Weighted clusters for the spin-1 Heisenberg model on the anisotropic J₁–J₂ square lattice, J = (1, −1, 0.8)

Spins 1 sit on the infinite anisotropic J₁–J₂ square lattice (chains coupled by rungs and diagonals). Its 2D cell has one site (A), and A(1,0) is A shifted by (1,0) cells. Each cell's four bonds form three symmetry classes:
class 1, J₁ = 1: A–A(1,0) (making chains)
class 2, J₂ = −1: A–A(0,1) (making chains)
class 3, J₃ = 0.8: A–A(1,1), A–A(1,−1) (second neighbours, making separate nets)
H = Σ J Sᵢ·Sⱼ counts each bond once, with ħ = 1. Bound the ground-state energy per site, e.

Bounds are rounded outwards (lower ones down, upper ones up), and a tiny safety margin can shift even round values. Gaps and percentages come from the printed numbers.

Let c₁, c₂, c₃ be the means of ⟨S·S⟩ over each class. Then e = c₁ − c₂ + 1.6 c₃. Adding angular momenta shows −c₂ ≥ −1 on a bond, 2c₁ + 2c₃ ≥ −5 on a four-arm star (A, A(1,0), A(−1,0), A(1,1), A(1,−1)) and 2c₁ + 4c₃ ≥ −7 on a six-arm star (A, A(1,0), A(−1,0), A(1,1), A(1,−1), A(−1,1), A(−1,−1)). Multiplying by 1, 0.2 and 0.3 and summing gives e ≥ −4.1000.

Any state bounds e from above. These repeat a unit along the given cell vectors, perhaps with commuting or disjoint gates on top, so that interval arithmetic can evaluate them on the infinite lattice.
optimized unit | repeated by | e ≤
two unentangled spins | (2,0) (0,1) | −3.6 + 10⁻⁶
two spins with 8 commuting gates exp(−iθSᶻSᶻ), one a bond, in local axes | (2,0) (0,1) | −3.8047
one 10-site cluster | (2,2) (2,−3) | −3.7241
one 10-site cluster joined by three 3-site gates | (2,2) (2,−3) | −3.7784

For Anderson's cluster bound, spread one cell's total couplings, 1 for c₁, −1 for c₂ and 1.6 for c₃, over the matching terms in a cluster, to make an operator W. Averaged over its symmetry copies, ⟨W⟩ = e in the ground state, so e ≥ λ for its lowest eigenvalue λ. The weights can be tuned, and other terms added with weights that cancel over equivalent places, since neither changes that average. These are six of 41 clusters tried with tuned weights, each the best trade-off of bound and simplicity in its size range, except V, picked as a weaker contrast:
I, A with three of its eight neighbours: A, A(−1,0), A(0,1), A(0,−1)
II, A with four of its eight neighbours: A, A(0,1), A(0,−1), A(1,0), A(−1,0)
III, A with six of its eight neighbours: A, A(1,0), A(−1,0), A(1,1), A(1,−1), A(−1,1), A(−1,−1)
IV, a tetrahedron with four of its twelve neighbours: A, A(−1,0), A(0,1), A(−1,1), A(−2,0), A(−2,1), A(−1,−1), A(0,−1)
V, a class-3 square with four of its 17 neighbours: A, A(1,1), A(2,0), A(1,−1), A(0,1), A(0,−1), A(2,1), A(2,−1)
VI, a class-2 bond with eight of its ten neighbours: A, A(0,1), A(1,0), A(−1,0), A(1,1), A(−1,1), A(1,−1), A(−1,−1), A(1,2), A(−1,2)

The table has certified lower bounds on e, with the number of free weights in brackets. The gap is from a row's best bound to the best trial state's energy, relative to that energy's magnitude, 3.8047.
cluster | sites | bonds by class | equal weights | tuned weights | added pair terms | added four-site terms | gap | seconds
I | 4 | 1+2+2 | −4.4727 | none free | none free | none free | 18% | <0.1
II | 5 | 2+2+4 | −4.4689 | none free | none free | none free | 17% | <0.1
III | 7 | 2+4+4 | −4.0373 | none free | −4.0373 (2) | none free | 6.1% | <0.1
IV | 8 | 5+5+7 | −4.1783 | −4.1203 (14) | −4.1201 (40) | −4.1201 (161) | 8.3% | 3
V | 8 | 4+4+4 | −4.1800 | none free | −4.1669 (4) | none free | 9.5% | 0.5
VI | 10 | 4+7+8 | −4.0056 | −3.9745 (3) | −3.9745 (10) | not run | 4.5% | 9
On VI, tuned weights close 15% of the gap from −4.0056 and added pair terms none. The 7 sites of III beat the 8 of V by 0.1296.

Number the sites of VI from 1 to 10. Each row's terms share its weight evenly.
for | terms | equal weight | mean in a ground state of that W | tuned weight
c₁ | 1–3, 1–4, 2–5, 2–6 | 1 | −1.198 | 1
c₂ | 1–2 | −1/7 | 0.952 | −1.6
c₂ | 3–5, 4–6 | −2/7 | 0.998 | 0.2
c₂ | 3–7, 4–8, 5–9, 6–10 | −4/7 | 0.987 | 0.4
c₃ | 1–5, 1–6, 2–3, 2–4 | 0.8 | −1.133 | 0.5
c₃ | 1–7, 1–8, 2–9, 2–10 | 0.8 | −1.144 | 1.1
Equal weights let c₂ be 0.952 on 1–2 but 0.998 on the equivalent 3–5. Tuning gives these two terms the weights −1.6 and 0.10, and both means become 0.984 in a mixture of the tuned W's lowest states. For total Sᶻ = 4, 5, 6, 7, 8, W's lowest levels are −3.9755, −3.9755, −3.9755, −2.8240, −1.5111, and no other sector goes below the least of them. With these rounded weights, interval Cholesky factorization proves W ≥ −3.9755, so e ≥ −3.9755. The table's −3.9745 comes from a separate certificate, with the weights tuned to seven decimals.

The best lower bound is the table's entry for VI with tuned weights, whose certificate isn't printed. So −3.9745 ≤ e ≤ −3.8047, which is 0.2047 to 0.3745 below the unentangled state's −3.6. Quantum Monte Carlo on 900 sites at temperature 1/20 gives an uncertified −3.8543 ± 0.0009, 71% of the way from the lower bound to the upper.
uncertified mean | optimum of cluster VI | best trial state | difference × coefficient in e
c₁ | −1.1844 | −1.1157 | 0.0687
c₂ | 0.9841 | 0.9788 | 0.0053
c₃ | −1.1287 | −1.0689 | 0.0957
The last column adds up to 0.1697, which differs from cluster VI's gap of 0.1698 owing to rounding.

Reusing cluster III, without added terms, at other values of J₃ gives these bounds, beside its uncertified means:
J₃ | e ≥ | c₁ | c₂ | c₃
0.2 | −2.7308 | −1.37 | 0.97 | −1.00
0.4 | −3.1462 | −1.30 | 0.99 | −1.07
0.6 | −3.5845 | −1.25 | 1.00 | −1.12
1 | −4.5001 | −1.17 | 1.00 | −1.17
1.2 | −4.9699 | −1.13 | 1.00 | −1.18
1.6 | −5.9240 | −1.08 | 1.00 | −1.20
Used as a trial state at another J₃, the original ground state has energy e + (2c₃)(J₃ − 0.8), which can't be below that row's bound. Since e ≤ −3.8047, J₃ = 1.6 gives c₃ ≥ (−5.9240 + 3.8047)/1.6 ≥ −1.325 and J₃ = 0.2 gives c₃ ≤ (−2.7308 + 3.8047)/(−1.2) ≤ −0.894.